Binary alloy on the hcp lattice, with V₁, V₁′, V₄ and W

The infinite hcp lattice consists of the integer points (x, y, z) with x − y ≡ 0 mod 3 for even z and x − y ≡ 1 mod 3 for odd z, with metric R² = x² + xy + y² + 2z². Each site has an occupation n = 0 or 1, and H = Σ V nᵢnⱼ + Σ W nᵢnⱼnₖ, counting each pair once, with couplings labelled by symmetry class. A solute atom has n = 1, and a host atom n = 0. W acts on every image of the right triangle (0,0,0), (1,1,0), (0,2,1) (12 per site).

class | R² | example | pairs per site
1 | 3 | (0,0,0) to (1,1,0), Δz = 0 | 3
1′ | 3 | (0,0,0) to (1,0,1), Δz = ±1 | 3
4 | 9 | (0,0,0) to (2,1,1), Δz = ±1 | 6

Bound the least energy per site E₀ at each concentration θ from 0 to 1, for (V₁, V₁′, V₄, W) = (−20, 22, 12, −5), (20, 20, 21, 9), (20, 13, −7, −5) and (6, 6, 3, −1).

With spatial averages θ = ⟨n⟩, P = ⟨nᵢnⱼ⟩ and T = ⟨nᵢnⱼnₖ⟩, the energy per site is E = 3V₁P₁ + 3V₁′P₁′ + 6V₄P₄ + 12WT. An inequality that holds in every state of a small cluster can be averaged over all the cluster's symmetry images. That makes it a linear constraint on these moments in any configuration, periodic or not. Below, a, b, c, … are the values on a cluster's sites, in order, and brackets give the classes of their pairs. Coexisting domains of two structures attain the chord between their points (θ, E). Kanamori's method proves a chord to be E₀ by writing E minus the chord as a sum of nonnegative terms.

For (−20, 22, 12, −5), E = −60P₁ + 66P₁′ + 72P₄ − 60T. A search of periodic cells suggests these structures, with moments (θ, P₁, P₁′, P₄, T):
I: the pure host; (0, 0, 0, 0, 0); E = 0
II: solute atoms only where z ≡ 1 mod 2 (2-site cell, space group P-6m2); (1/2, 1/2, 0, 0, 0); E = −30
III: the pure solute; (1, 1, 1, 1, 1); E = 18

On the pair a (0,0,0), b (1,1,0) [in class 1], L₁ = ⟨a(1−b)⟩ = θ − P₁ ≥ 0.
On the right triangle a (0,0,0), b (1,1,0), c (0,2,1) [bc in class 1′; abc in T], L₂ = ⟨bc(1−a)⟩ = P₁′ − T ≥ 0.
Chord I–II is exact, as E + 60θ = 60L₁ + 60L₂ + 6P₁′ + 72P₄ ≥ 0.
On (0,0,0), (2,1,1) [in class 4], L₃ = ⟨(1−a)(1−b)⟩ = 1 − 2θ + P₄ ≥ 0.
On (0,0,0), (1,0,1) [in class 1′], L₄ = ⟨(1−a)(1−b)⟩ = 1 − 2θ + P₁′ ≥ 0.
Chord II–III is exact, as E − (96θ − 78) = 60L₁ + 60L₂ + 72L₃ + 6L₄ ≥ 0.

A linear program at fixed θ also bounds E₀, starting from the range that the one-site moment leaves each term alone (Fréchet's inequalities). The table gives its bound at the θ of II as larger clusters are admitted, and the gap there, relative to the 42 by which II beats a random arrangement with the same θ, which has E = 12.

θ | 1/2 | gap
each term alone (Fréchet) | −60 | 71%
plus L on ≤ 3 sites | −30 | 0

For (20, 20, 21, 9), E = 60P₁ + 60P₁′ + 126P₄ + 108T. The candidates are:
I: θ = 0, E = 0
IV: solute atoms only at (0,0,0), (0,2,1), with periods (0,0,2), (2,2,0), (−2,4,0) (8-site cell, D0₁₉ order); (1/4, 0, 0, 0, 0); E = 0
II: θ = 1/2, E = 30
V: host atoms only where 2x + 3z ≡ 0, 2 mod 6 (6-site cell, space group P-62m); (2/3, 1/2, 1/3, 1/3, 1/6); E = 110
VI: host atoms only where 2x + 3z ≡ 0 mod 6 (6-site cell, space group P-62m); (5/6, 2/3, 2/3, 2/3, 1/2); E = 218
III: θ = 1, E = 354

Chord I–IV is exact, as E = 60P₁ + 60P₁′ + 126P₄ + 108T ≥ 0.
On a (0,0,0), b (1,1,0), c (−1,2,0), d (1,0,1), e (2,1,1), f (0,2,1), add these lines, whose means follow the arrows:
  −(a + c + d + f) − 2(b + e) → −8θ
  ab + bc + de + ef → 4P₁
  2be + bd + bf → 4P₁′
  ae + ce → 2P₄
  acd + acf + adf + cdf → 4T
Over 2⁶ states the least sum is −2, so L₅ = 1 − 4θ + 2P₁ + 2P₁′ + P₄ + 2T ≥ 0.
Chord IV–II is exact, as E − (120θ − 30) = 30L₅ + 96P₄ + 48T ≥ 0.
On (0,0,0), (1,1,0), (0,2,1) [ab in class 1; bc in 1′; abc in T], L₆ = ⟨b(1−a)(1−c)⟩ = θ − P₁ − P₁′ + T ≥ 0.
On the rhombus a (0,0,0), b (1,1,0), c (0,−1,1), d (1,0,1) [ab, cd in 1; ac, ad, bd in 1′; bc in 4], the integer N = a+b+c+d has ⟨N⟩ = 4θ and ⟨N²⟩ = 4θ + 4P₁ + 6P₁′ + 2P₄, so (N−2)(N−3) ≥ 0 gives L₇ = 3 − 8θ + 2P₁ + 3P₁′ + P₄ ≥ 0.
On the tetrahedron a (0,0,0), b (−2,1,0), c (1,0,1), d (0,2,1) [ab in 1; bc, bd in 4; acd in T], L₈ = ⟨abcd + a(1−b)(1−c)(1−d) + (1−a)(1−b)(1−d) + (1−a)(1−b)(1−c)⟩ = 2 − 5θ + P₁ + 2P₄ + T ≥ 0.
Chord II–V is exact, as E − (480θ − 210) = 66L₆ + 42L₇ + 42L₈ ≥ 0.
On the regular octahedron a (0,0,0), b (1,1,0), c (−1,2,0), d (1,0,1), e (−1,1,1), f (0,2,1), add:
  −10(a + b + c + d + e + f) → −60θ
  2(ab + ac + bc + de + df + ef) → 12P₁
  2(ad + ae + bd + bf + ce + cf) → 12P₁′
  abe + abf + acd + acf + adf + aef + bcd + bce + bde + bef + cde + cdf → 12T
Over 2⁶ states the least sum is −28, so L₉ = 7 − 15θ + 3P₁ + 3P₁′ + 3T ≥ 0.
Chord V–VI is exact, as E − (648θ − 322) = 126L₃ + 24L₆ + 28L₉ ≥ 0.
On the sites of L₁, L₁₀ = ⟨(1−a)(1−b)⟩ = 1 − 2θ + P₁ ≥ 0.
Chord VI–III is exact, as E − (816θ − 462) = 126L₃ + 168L₄ + 108L₆ + 168L₁₀ ≥ 0.
The formation energies E − 354θ are −177/2 (IV), −147 (II), −126 (V) and −77 (VI).

For (20, 13, −7, −5), E = 60P₁ + 39P₁′ − 42P₄ − 60T. The candidates are:
I: θ = 0, E = 0
VII: solute atoms only where 4x − y ≡ 0, 7 mod 18 (12-site cell, space group P2₁/m); (1/6, 0, 0, 1/12, 0); E = −7/2
VIII: solute atoms only where y + 2z ≡ 0 mod 4 (8-site cell, space group Pmmn); (1/4, 0, 0, 1/12, 0); E = −7/2
III: θ = 1, E = −3

On (0,0,0), (−1,2,0), (2,1,1) [ab in 1; ac, bc in 4], (a+b−c)(a+b−c−1) ≥ 0 gives L₁₁ = θ + P₁ − 2P₄ ≥ 0.
On (0,0,0), (1,1,0), (0,2,1) [ab in class 1; abc in T], L₁₂ = ⟨ab(1−c)⟩ = P₁ − T ≥ 0.
Chord I–VII is exact, as E + 21θ = 39L₂ + 21L₁₁ + 21L₁₂ + 18P₁ ≥ 0.
On a (2,−1,0), b (0,0,0), c (1,1,0), d (−1,2,0), e (0,3,0), f (0,−1,1), g (1,0,1), k (−1,1,1), l (2,1,1), m (0,2,1), add:
  4(a + l) + 2(e + f) − 2(b + c + d + g + k + m) → 0
  6(bd + km) + 4(cd + gk) + 2(ab + bc + de + fk + gm + lm) + ac + gl → 34P₁
  4(bk + dk + dm) + 3(bg + cm) + 2cg → 20P₁′
  −2(cf + df + eg + ek) − 4(ak + am + bl + dl) → −24P₄
  2(bm + ck + dg) − 2(af + al + el) → 0, in a further class 2, with R² = 6
  acl + afg + agl + cel − 2(bdm + bkm + cdg + cgk) − 3(bck + bcm + bgm + dgm) − 4(bdg + cdk + ckm + dgk) → −32T
Over 2¹⁰ states the least sum is −2, so L₁₃ = 1 + 17P₁ + 10P₁′ − 12P₄ − 16T ≥ 0.
Chord VII–VIII is exact, as E + 7/2 = 4L₂ + (7/2)L₁₃ + (1/2)P₁ ≥ 0.
On a cluster of 9 sites, optimized weights (not listed), checked on all 2⁹ states, give L₁₄ = 2 − θ + 30P₁ + 22P₁′ − 21P₄ − 32T ≥ 0.
Chord VIII–III is exact, as E − ((2/3)θ − 11/3) = L₂ + (1/3)L₁₂ + (7/3)L₁₃ + (2/3)L₁₄ ≥ 0.
The formation energies E + 3θ are −3 (VII) and −11/4 (VIII). At θ = 1/4 the linear program's bound, with Fréchet's inequalities always kept, drops from −7/2 to −141/40 without L₂ and −651/176 without L₁₃. No other single L matters there.

For (6, 6, 3, −1), E = 18P₁ + 18P₁′ + 18P₄ − 12T. The candidates are:
I: θ = 0, E = 0
IV: θ = 1/4, E = 0
IX: solute atoms only where x + y ≡ 0 mod 2 (4-site cell, B19 order); (1/2, 1/6, 1/6, 1/6, 1/6); E = 7
X: host atoms only at (0,0,0), (0,2,1), with periods (0,0,2), (2,2,0), (−2,4,0) (8-site cell, D0₁₉ order); (3/4, 1/2, 1/2, 1/2, 1/2); E = 21
III: θ = 1, E = 42

Chord I–IV is exact, as E = 12L₂ + 18P₁ + 6P₁′ + 18P₄ ≥ 0.
On the regular tetrahedron a (2,−1,0), b (0,0,0), c (1,1,0), d (1,0,1) [ab, ac, bc in 1; ad, bd, cd in 1′], N = a+b+c+d has ⟨N⟩ = 4θ and ⟨N²⟩ = 4θ + 6P₁ + 6P₁′, so (N−1)(N−2) ≥ 0 gives L₁₅ = 1 − 4θ + 3P₁ + 3P₁′ ≥ 0.
On a cluster of 10 sites, optimized weights (not listed), checked on all 2¹⁰ states, give L₁₆ = 16 − 64θ + 40P₁ + 39P₁′ + 43P₄ − 26T ≥ 0.
Chord IV–IX is exact, as E − (28θ − 7) = (33/43)L₂ + (15/43)L₁₂ + (13/43)L₁₅ + (18/43)L₁₆ ≥ 0.
On the tetrahedron a (0,0,0), b (1,1,0), c (−1,2,0), d (0,−1,1) [ab, ac, bc in 1; ad in 1′; bd, cd in 4], N = a+b+c+d has ⟨N⟩ = 4θ and ⟨N²⟩ = 4θ + 6P₁ + 2P₁′ + 4P₄, so (N−2)(N−3) ≥ 0 gives L₁₇ = 3 − 8θ + 3P₁ + P₁′ + 2P₄ ≥ 0.
On a (0,0,0), b (1,1,0), c (−1,2,0), d (0,−1,1), e (1,0,1), add:
  −2(a + b + c + d) → −8θ
  ab + ac + bc − de → 2P₁
  ad + ae + be → 3P₁′
  2cd + bd → 3P₄
  −(ace + bce) → −2T
Over 2⁵ states the least sum is −3, so L₁₈ = 3 − 8θ + 2P₁ + 3P₁′ + 3P₄ − 2T ≥ 0.
Chord IX–X is exact, as E − (56θ − 21) = (3/4)L₇ + (5/2)L₁₂ + (3/2)L₁₇ + (19/4)L₁₈ ≥ 0.
Chord X–III is exact, as E − (84θ − 42) = 18L₃ + 18L₄ + 6L₁₀ + 12L₁₂ ≥ 0.
The formation energies E − 42θ are −21/2 (IV), −14 (IX) and −21/2 (X).

The searches whose results were kept took 3 s.